Three-spin clusters in a Heisenberg magnet on a graph of eight sites and twelve bonds

Site i has spin sᵢ and spin vector Sᵢ (ħ = 1). Enclose the lowest eigenvalue E₀ of
  (a) H = S₁·S₂ − S₂·S₃ + 4S₂·S₄ + 4S₃·S₄ + S₃·S₅ + 4S₃·S₆ − S₄·S₆ + 4S₄·S₇ + S₄·S₈ + S₅·S₆ + 4S₆·S₈ − S₇·S₈, with all spins 1/2
  (b) H = 5S₁·S₂ + 5S₂·S₃ + 5S₂·S₄ + 5S₃·S₄ + 5S₃·S₅ + 5S₃·S₆ + 3S₄·S₆ + S₄·S₇ + 5S₄·S₈ + S₅·S₆ + S₆·S₈ + 3S₇·S₈, with all spins 1/2

Bounds are rounded outwards (lower ones down, upper ones up). Percentages come from the rounded numbers as printed.

(a) Giving each term its own lowest eigenvalue, E₀ ≥ −75/4. On the doublets of three spins ½, the swaps 2Sᵢ·Sⱼ + ½ act as reflections in mirrors 60° apart. So a cluster with couplings u, v, w has the levels −(u + v + w)/4 ± R/2, with R² = u² + v² + w² − uv − uw − vw, and a quartet at (u + v + w)/4. Split H into these parts:
  −S₇·S₈ ≥ −1/4
  S₁·S₂ + S₂·S₄ has R² = 1 + 1 − 1 = 1, minimum −1
  −S₂·S₃ + (3/2)S₂·S₄ + (3/2)S₃·S₄ has R² = 1 + 9/4 + 9/4 + 3/2 + 3/2 − 9/4 = 25/4, minimum −7/4
  (3/2)S₂·S₄ + (3/2)S₄·S₇ has R² = 9/4 + 9/4 − 9/4 = 9/4, minimum −3/2
  (5/2)S₃·S₄ + (5/2)S₄·S₇ has R² = 25/4 + 25/4 − 25/4 = 25/4, minimum −5/2
  S₃·S₅ + S₃·S₆ + S₅·S₆ has R² = 1 + 1 + 1 − 1 − 1 − 1 = 0, minimum −3/4
  3S₃·S₆ + 3S₆·S₈ has R² = 9 + 9 − 9 = 9, minimum −3
  −S₄·S₆ + S₄·S₈ + S₆·S₈ has R² = 1 + 1 + 1 + 1 + 1 − 1 = 4, minimum −5/4
The shared terms add up: 1 + 3/2 + 3/2 = 4 for S₂·S₄; 3/2 + 5/2 = 4 for S₃·S₄, S₄·S₇; 1 + 3 = 4 for S₃·S₆; 3 + 1 = 4 for S₆·S₈. So E₀ ≥ −12.

For an upper bound, take 4a + 3b − 2c + 2d, where a = (1,2)(3,5)(4,7)(6,8), b = (1,3)(2,4)(5,7)(6,8), c = (1,7)(2,5)(3,4)(6,8), d = (1,2)(3,6)(4,8)(5,7) are products of singlets (↑↓ − ↓↑)/√2. Between two of them, Sᵢ·Sⱼ is −3/4 or 3/4 times the overlap if their bonds link i to j in an odd or even number of steps, and otherwise 0. So
  ⟨a|H|a⟩ = (3/4)(−1 − 1 − 4 − 4) = −15/2
  ⟨a|b⟩ = 1/4, ⟨a|H|b⟩ = (3/16)(−1 − 1 − 4 − 4 − 1 − 4 − 4) = −57/16
  ⟨a|c⟩ = −1/4, ⟨a|H|c⟩ = (−3/16)(−1 − 1 − 4 − 4 − 1 − 4 − 4) = 57/16
  ⟨a|d⟩ = 1/4, ⟨a|H|d⟩ = (3/16)(−1 − 4 − 1 − 4 − 1 − 4 − 1 + 1 − 4 − 1) = −15/4
  ⟨b|H|b⟩ = (3/4)(−4 − 4) = −6
  ⟨b|c⟩ = −1/4, ⟨b|H|c⟩ = (−3/16)(−1 − 1 − 4 − 4 − 1 − 4 − 4) = 57/16
  ⟨b|d⟩ = 1/4, ⟨b|H|d⟩ = (3/16)(−1 − 1 − 4 − 4 − 4 − 1 − 1 − 4) = −15/4
  ⟨c|H|c⟩ = (3/4)(−4 − 4) = −6
  ⟨c|d⟩ = −1/4, ⟨c|H|d⟩ = (−3/16)(−1 − 4 − 4 − 1 − 1 − 4) = 45/16
  ⟨d|H|d⟩ = (3/4)(−1 − 4 − 1) = −9/2
and ⟨H⟩ = [16·(−15/2) + 24·(−57/16) − 16·(57/16) + 16·(−15/4) + 9·(−6) − 12·(57/16) + 12·(−15/4) + 4·(−6) − 8·(45/16) + 4·(−9/2)]/[16 + 24·(1/4) − 16·(−1/4) + 16·(1/4) + 9 − 12·(−1/4) + 12·(1/4) + 4 − 8·(−1/4) + 4] = −423/44 ≤ −9.6136.

Hence −12 ≤ E₀ ≤ −9.6136, a gap of 25% of the trial energy's depth below the spectrum's mean (at 0). Numerically (uncertified) E₀ ≈ −10.1289, so the lower bound has 78% of the slack.

(b) Term by term, E₀ ≥ −33. Split H into these parts:
  2S₁·S₂ + (4/3)S₂·S₃ has R² = 4 + 16/9 − 8/3 = 28/9, minimum −5/6 − √7/3
  3S₁·S₂ + 2S₂·S₄ has R² = 9 + 4 − 6 = 7, minimum −5/4 − √7/2
  3S₂·S₃ + 3S₂·S₄ + 3S₃·S₄ has R² = 9 + 9 + 9 − 9 − 9 − 9 = 0, minimum −9/4
  (2/3)S₂·S₃ + S₃·S₅ has R² = 4/9 + 1 − 2/3 = 7/9, minimum −5/12 − √7/6
  2S₃·S₄ + 2S₃·S₆ + 2S₄·S₆ has R² = 4 + 4 + 4 − 4 − 4 − 4 = 0, minimum −3/2
  4S₃·S₅ + 3S₃·S₆ + S₅·S₆ has R² = 16 + 9 + 1 − 12 − 4 − 3 = 7, minimum −2 − √7/2
  S₄·S₆ + S₄·S₈ + S₆·S₈ has R² = 0, minimum −3/4
  S₄·S₇ + 4S₄·S₈ + 3S₇·S₈ has R² = 1 + 16 + 9 − 4 − 3 − 12 = 7, minimum −2 − √7/2
Here 2 + 3 = 5 for S₁·S₂, S₂·S₄, S₃·S₆; 4/3 + 3 + 2/3 = 5 for S₂·S₃; 3 + 2 = 5 for S₃·S₄; 1 + 4 = 5 for S₃·S₅, S₄·S₈; 2 + 1 = 3 for S₄·S₆. So E₀ ≥ −11 − 2√7 ≥ −16.2916.

For an upper bound, take −3a + 4b − 3c − 2d, where a = (1,2)(3,5)(4,8)(6,7), b = (1,2)(3,5)(4,6)(7,8), c = (1,6)(2,4)(3,5)(7,8), d = (1,5)(2,3)(4,6)(7,8). So
  ⟨a|H|a⟩ = (3/4)(−5 − 5 − 5) = −45/4
  ⟨a|b⟩ = −1/2, ⟨a|H|b⟩ = (−3/8)(−5 − 5 − 3 + 1 − 5 + 1 − 3) = 57/8
  ⟨a|c⟩ = 1/4, ⟨a|H|c⟩ = (3/16)(−5 − 5 − 5 − 3 + 1 − 5 + 1 − 3) = −9/2
  ⟨a|d⟩ = 1/4, ⟨a|H|d⟩ = (3/16)(−5 − 5 − 5 − 3 + 1 − 5 + 1 − 3) = −9/2
  ⟨b|H|b⟩ = (3/4)(−5 − 5 − 3 − 3) = −12
  ⟨b|c⟩ = −1/2, ⟨b|H|c⟩ = (−3/8)(−5 − 5 − 5 − 3 − 3) = 63/8
  ⟨b|d⟩ = −1/2, ⟨b|H|d⟩ = (−3/8)(−5 − 5 − 5 − 3 − 3) = 63/8
  ⟨c|H|c⟩ = (3/4)(−5 − 5 − 3) = −39/4
  ⟨c|d⟩ = 1/4, ⟨c|H|d⟩ = (3/16)(−5 − 5 − 5 + 5 − 5 − 5 − 3 + 1 − 3) = −75/16
  ⟨d|H|d⟩ = (3/4)(−5 − 3 − 3) = −33/4
and ⟨H⟩ = [9·(−45/4) − 24·(57/8) + 18·(−9/2) + 12·(−9/2) + 16·(−12) − 24·(63/8) − 16·(63/8) + 9·(−39/4) + 12·(−75/16) + 4·(−33/4)]/[9 − 24·(−1/2) + 18·(1/4) + 12·(1/4) + 16 − 24·(−1/2) − 16·(−1/2) + 9 + 12·(1/4) + 4] = −4365/322 ≤ −13.5559.

Hence −16.2916 ≤ E₀ ≤ −13.5559, a gap of 20% of the trial energy's depth below the spectrum's mean (at 0). Numerically E₀ ≈ −13.9999, so the lower bound has 84% of the slack.